An exciton in a square quantum well in a magnetic field

An electron and a hole with m_h/m_e = 1.5 lie between hard walls at z = 0 and 0.125. With p their relative momentum in the plane and r their distance, H = ½(p + A)² − 0.3∂²/∂z_e² − 0.2∂²/∂z_h² − 1/r, and A = 2.5(−y, x), in effective atomic units. In the continuum, enclose E, the lowest level with L_z = 0 that is even about the midplane, measured from 32π² + 2.5.

Bounds are rounded outwards (lower ones down, upper ones up), with the costs Δ rounded down, and θ and the lowest K up. Percentages come from the printed bounds, and the one after “at most” is rounded up.

With ρ the distance in the plane, 1/r ≤ 1/ρ, and dropping the diamagnetic term gives the two-dimensional level n = 1/2, E ≥ −2 − 2.5, the last term being B(L_z − 1)/2.

Subband n is sin(nπz/0.125). The next six pairs of electron and hole subbands of even parity, (2, 2), (1, 3), (3, 1), (2, 4), (3, 3) and (1, 5), cost 3, 16/5, 24/5, 39/5, 8 and 48/5 times 32π² more than the lowest, or at least Δ = 947, 1010, 1515, 2463, 2526 and 3031. Hydrogen's ground state and the diamagnetic inequality give ⟨1/r⟩ ≤ √(2⟨K⟩) for the whole kinetic energy K. The ratio of that bound to K's excess over the threshold falls as K grows. So in the higher subbands it is greatest at their lowest K, about 1266, where it's √2532/947 ≤ θ = 0.054. So 0.946Δ is left after the attraction. Let V(ρ) be the elements of 1/r from the lowest subband, with V₁ the diagonal one. Keeping that subband alone, the planar well of depth V₁ bounds E from above. Completing a square with each higher subband's remaining cost gives the deeper well W = V₁ + ΣV²/(0.946Δ), which bounds it from below. The table shows three of the V. Its W sums five, unrounded, and charges the rest of the variance to the sixth Δ.
ρ | 1/ρ | V₁ | V to (2, 2) | V to (1, 3) | V to (3, 1) | variance of 1/r | W | 1.06/ρ − 0.46 + 3.125ρ²
0.005 | 200 | 64.1 | 26 | −13 | −13 | 2600 | 65.8 | 212
0.009 | 111 | 50.6 | 17 | −9.1 | −9.1 | 870 | 51.2 | 117
0.02 | 50.0 | 33.4 | 7.8 | −4.3 | −4.3 | 130 | 33.5 | 52.5
0.03 | 33.3 | 25.7 | 4.5 | −2.5 | −2.5 | 38 | 25.7 | 34.9
0.05 | 20.0 | 17.5 | 1.8 | −1.0 | −1.0 | 5.9 | 17.5 | 20.7
0.09 | 11.1 | 10.5 | 0.50 | −0.29 | −0.29 | 0.42 | 10.5 | 11.3
0.2 | 5.00 | 4.94 | 0.058 | −0.034 | −0.034 | 0.0058 | 4.94 | 4.97
0.3 | 3.33 | 3.31 | 0.018 | −0.011 | −0.011 | 5.6e-4 | 3.31 | 3.35
0.6 | 1.67 | 1.66 | 0.0023 | −0.0014 | −0.0014 | 9.3e-6 | 1.66 | 2.43
1 | 1.00 | 0.999 | 5.1e-4 | −3.0e-4 | −3.0e-4 | 4.4e-7 | 0.999 | 3.73
The last column is proved to exceed W, so E ≥ −2.5 + 0.46 − 1.06²/(2·0.5²) ≥ −4.29. The mean squared separation along z is (1/64)·(1/6 − 1/π²) ≈ 0.001021, so far out V₁ ≈ 1/ρ − 5.11e-4/ρ³.

Fine staircases put V₁'s level between −3.33109 and −3.32792, so E ≤ −3.32792. All the V² add up to the variance of 1/r in the lowest subband, so W's sum can stop after a few terms, with the remainder charged to the next Δ:
terms | next Δ | lower | gap/binding | seconds
0 | 947 | −3.33511 | 0.22% | 0.6
1 | 1010 | −3.33493 | 0.21% | 0.6
2 | 1515 | −3.33413 | 0.19% | 0.6
3 | 2463 | −3.33359 | 0.17% | 0.6
5 | 3031 | −3.33347 | 0.17% | 0.6
So one subband misses at most 0.17% of the binding energy, which is taken at the upper bound. The staircases' own error is 57% of the last gap.

The one-subband state has ⟨ρ⟩ ≈ 0.400 and ⟨V₁⟩ ≈ 4.08, and ⟨V²⟩/Δ is 1.0/947 ≈ 0.0011 for (2, 2), 0.29/1010 ≈ 2.9e-4 for (1, 3), 0.29/1515 ≈ 1.9e-4 for (3, 1), 0.098/2463 ≈ 4.0e-5 for (2, 4) and 0.41/2526 ≈ 1.6e-4 for (3, 3) (uncertified).

Scaling the width, with each E measured from its own subband:
width | θ | lower | upper | gap/binding
0.0375 | 0.016 | −3.58250 | −3.58056 | 0.054%
0.075 | 0.032 | −3.46506 | −3.46175 | 0.096%
0.1 | 0.043 | −3.39633 | −3.39197 | 0.13%
0.125 | 0.054 | −3.33347 | −3.32792 | 0.17%
0.15 | 0.064 | −3.27546 | −3.26861 | 0.21%